The spin of seven strongly repelling electrons on an eight-dot piece of the triangular lattice

The dots, with one orbital each, lie on a triangular grid:

 1
   2   3   4
 5   6   7
   8

The 12 nearest-neighbour bonds are 1–2–3–4, 5–6–7, 2–5, 2–6, 3–6, 3–7, 4–7, 5–8 and 6–8. The Hamiltonian is H = −t Σ hᵢⱼ + U Σ nᵢ↑nᵢ↓, where hᵢⱼ = Σσ (c†ᵢσ cⱼσ + h.c.) hops along a bond. Here t = 1, so energies are in units of t.

This finite Hubbard model holds seven electrons, and E(S) is its lowest energy with total spin S. Which spin does the ground state have at large U, and from which U on can that be proved?

Each U that suffices for the proof is rounded up, as are bounds marked ≤. Ratios come from the printed numbers.

The one-electron levels are −3.44117, −1.61803, −0.79348, 0.39903, 0.61803, 1, 1.83562 and 2. The fully polarized state fills the lowest seven, for an energy of −2.0000 at any U. There is one hole, and the product of the matrix elements −t is negative around the loop through dots 2, 3 and 6, so Nagaoka's sign condition fails. Let T be the hopping, P project on states with no doubly occupied dot, and Q = 1 − P. At U = ∞ only PTP is left.

S | multiplets in P | in Q | lowest of T | lowest of PTP
1/2 | 112 | 2240 | −11.3063 | −2.94823
3/2 | 112 | 1232 | −9.8948 | −2.91391
5/2 | 48 | 168 | −7.2768 | −2.75826
7/2 | 8 | 0 | −2.0000 | −2.00000

The doublet wins at U = ∞, and since that state feels no repulsion, its energy E* ≈ −2.94823 is an upper bound at every U. For another spin, let γ be the height of PTP above E*, and κ the depth of T below E*, so that Q(H − E*)Q ≥ U − κ. With B = QTP, the Schur complement shows that this spin lies above E* once U > κ + ‖B(PTP − E*)⁻¹B†‖, and more crudely once U > κ + ‖B‖²/γ. For S = 3/2 the crude value is about 6.9466 + 22.20/0.03432. Keeping all of QHQ gives the exact U at which the spin passes E*. Each value is rounded up and verified (1.5 s in all), and covers every larger U. S = 7/2 has no states in Q, and stays above E*.

S | κ | γ | ‖B‖² | U that suffices: crude | with the resolvent | with all of QHQ
3/2 | 6.9466 | 0.03432 | 22.20 | 654 | 627 | 619
5/2 | 4.3286 | 0.18997 | 15.64 | 86.7 | 85 | 79.5

So the ground state is a doublet for every U ≥ 619. The crude test asks for 1.06 times that, and the resolvent for 1.01 times. The doublet's own energy is lower at finite U, and an upper bound found at one U holds for all smaller U. Using it in place of E* extends the proof a step at a time.

from U | E(1/2) ≤ | first other spin to reach it | proved down to U
619 | −2.9859 | 3/2 | 295
295 | −3.0274 | 3/2 | 187
187 | −3.0733 | 3/2 | 133
133 | −3.1242 | 3/2 | 101
101 | −3.1802 | 3/2 | 79.1
79.1 | −3.2446 | 3/2 | 63.5
63.5 | −3.3174 | 3/2 | 51.9
51.9 | −3.3997 | 3/2 | 43

Together these prove S = 1/2 for all U ≥ 43, where we stop. Uncertified values of E(S) − E*, for the spins that depend on U, are:

U | S = 1/2 | S = 3/2 | S = 5/2
10 | −2.154 | −1.841 | −1.139
20 | −1.148 | −0.976 | −0.530
50 | −0.469 | −0.384 | −0.110
100 | −0.234 | −0.177 | 0.039
200 | −0.117 | −0.072 | 0.114
500 | −0.047 | −0.008 | 0.159
1000 | −0.023 | 0.013 | 0.175

Other electron numbers N < 8 go the same way. Near ties at U = ∞ are left undecided.

N | E* | other S | κ | γ | ‖B‖² | U with the resolvent | with all of QHQ
2 | −5.6521 (S = 0) | 1 | −0.5929 | 0.5929 | 0.00 | 0 | 0
3 | −6.4673 (S = 1/2) | 3/2 | −0.6146 | 0.6146 | 0.00 | 0 | 0
4 | −6.637 (S = 0 or 1, within 0.01) | – | – | – | – | – | –
5 | −6.2999 (S = 1/2) | 3/2 | 2.5949 | 0.4569 | 16.63 | 33.4 | 27.6
5 | the same | 5/2 | −1.4643 | 1.4643 | 0.00 | 0 | 0
6 | −4.963 (S = 0 or 1, within 0.01) | – | – | – | – | – | –